A moment hierarchy for spins 1/2 on a polyhedron of 18 quadrilaterals

All 20 sites have spin s = 1/2. H = Σ J Sᵢ·Sⱼ over 36 bonds:
J = 1 on the path 1–2–…–20, 1–4, 1–8, 2–7, 3–6, 4–9, 5–10, 5–14, 6–13, 8–13, 9–12, 10–15, 11–16, 11–18, 12–19, 14–19, 15–20, 17–20
It has 1,048,576 states and 12 site symmetries. Enclose its ground-state energy E₀.

Bounds are rounded outwards (lower ones down, upper ones up). Gaps and percentages come from the printed bounds.

Luttinger–Tisza. As a matrix, J + diag(μ) ⪰ 0 for μ = 3 on {1,2,3,7,16,17,18,20} and 4 on {4,5,6,8…15,19}. Then H + ½Σ μSᵢ² is a sum of squares, and E₀ ≥ −½Σ μ s(s+1) = −½(8×3×0.75 + 12×4×0.75) ≥ −27.000. With s² instead, unentangled states have ⟨H⟩ ≥ −9.000.

Or split H into solvable pieces and their symmetry images, and add up the minima. S(A) sums the spins on the sites A:
  0.5 S₄·S(1,3,5,9) ≥ −0.5×(1/2)×(2 + 1) = −0.75 [6 images]
  0.5 S₅·S(4,6,10,14) ≥ −0.5×(1/2)×(2 + 1) = −0.75 [6 images]
  0.5 S₁·S(2,4,8) ≥ −0.5×(1/2)×(3/2 + 1) = −0.625 [6 images]
  0.5 S₂·S(1,3,7) ≥ −0.5×(1/2)×(3/2 + 1) = −0.625; likewise S₁₇·S(16,18,20)
Pairs in several pieces get their full J: 2×0.5 = 1 on 1–2, 1–4, 4–5, 5–10 (and pairs equivalent by symmetry). So E₀ ≥ −6×0.75 − 6×0.75 − 6×0.625 − 2×0.625 = −14. Luttinger–Tisza's optimum would make 0.5 S₄·S(1,3,5,9) ≈ −1.50, below its minimum.

Singlets on 1–8, 2–7, 3–4, 5–14, 6–13, 9–10, 11–18, 12–19, 15–20, 16–17 give E₀ ≤ −10×0.75 = −7.5.

Matrix-product states of spin 0 keeping 10, 30 and 100 multiplets (0.7 s) certify E₀ ≤ −12.899, −12.901 and −12.901. From below, minimize ⟨H⟩ over moments that obey ⟨O†O⟩ ≥ 0 for O in a growing span of operators, and two commutator conditions that any ground state meets. Quadratics are Sᵢ·Sⱼ, Sᵢ×Sⱼ and the symmetric traceless tensors SᵢᵃSⱼᵇ. Gaps are relative to the best trial energy, −12.901:
  the identity and the 20 spins, which is Luttinger–Tisza with the best μ (28 moments, <0.1 s): E₀ ≥ −27.000, gap 109%
  + quadratics on the 36 bonds (181 moments, 0.1 s): E₀ ≥ −13.353, gap 3.5%
  + quadratics on 96 pairs within distance 2 (823 moments, 1 s): E₀ ≥ −13.178, gap 2.1%
  + quadratics on all 190 pairs (1390 moments, 5 s): E₀ ≥ −13.087, gap 1.4%
  + ⟨[H, Sᵢ·Sⱼ×Sₖ]⟩ = 0 (1390 moments, 5 s): E₀ ≥ −13.068, gap 1.3%
  + ⟨[O†, [H, O]]⟩ ≥ 0 (1390 moments, 20 s): E₀ ≥ −12.999, gap 0.76%
  + Sᵢ(Sⱼ·Sₖ) and Sᵢ·Sⱼ×Sₖ on connected sites (4939 moments, 89 s): E₀ ≥ −12.932, gap 0.24%
So −0.6466 ≤ E₀/20 ≤ −0.6450. Entanglement gains at least −9 + 12.901 = 3.901, and the enclosure's width, 0.031, is 0.79% of that.

The quadratics gain 13.913 in reaching −13.087. That bound falls to −13.149 (under 1% of the gain lost) without Sᵢ·Sⱼ, falls to −13.131 (under 1% of the gain lost) without Sᵢ×Sⱼ and falls to −13.091 (under 1% of the gain lost) without the tensors.

Uncertified mean ⟨Sᵢ·Sⱼ⟩ in the last relaxation (trial state in brackets), for 78 of the 190 pairs:
  distance 1: −0.401 (−0.401) on 6 pairs like 1–2, −0.377 (−0.375) on 12 pairs like 1–4, −0.322 (−0.322) on 12 pairs like 4–5, −0.358 (−0.355) on 6 pairs like 5–10
  distance 2: 0.227 (0.227) on 6 pairs like 1–3, 0.186 (0.187) on 12 pairs like 1–5, 0.203 (0.204) on 6 pairs like 1–9
  distance 3: −0.209 (−0.207) on 6 pairs like 1–6
  distance 4: 0.126 (0.130) on 6 pairs like 1–11
  distance 5: −0.125 (−0.131) on 6 pairs like 1–16
The pieces' gap of 8.5% arises as the trial state's unrounded correlations give 0.5 S₄·S(1,3,5,9) ≈ −0.70 against −0.75, 0.5 S₅·S(4,6,10,14) ≈ −0.68 against −0.75, 0.5 S₁·S(2,4,8) ≈ −0.58 against −0.625 and 0.5 S₂·S(1,3,7) ≈ −0.60 against −0.625.

With ⟨H⟩ at most the trial energy, quadratics and commutators certify that in any ground state ⟨Sᵢ·Sⱼ⟩, averaged over the 12 pairs like 4–5, is in [−0.343, −0.301], below the unentangled limit −0.25. Likewise S(S+1) ≤ 0.7, so the total spin is 0. As no loop is frustrated, Lieb–Mattis agrees.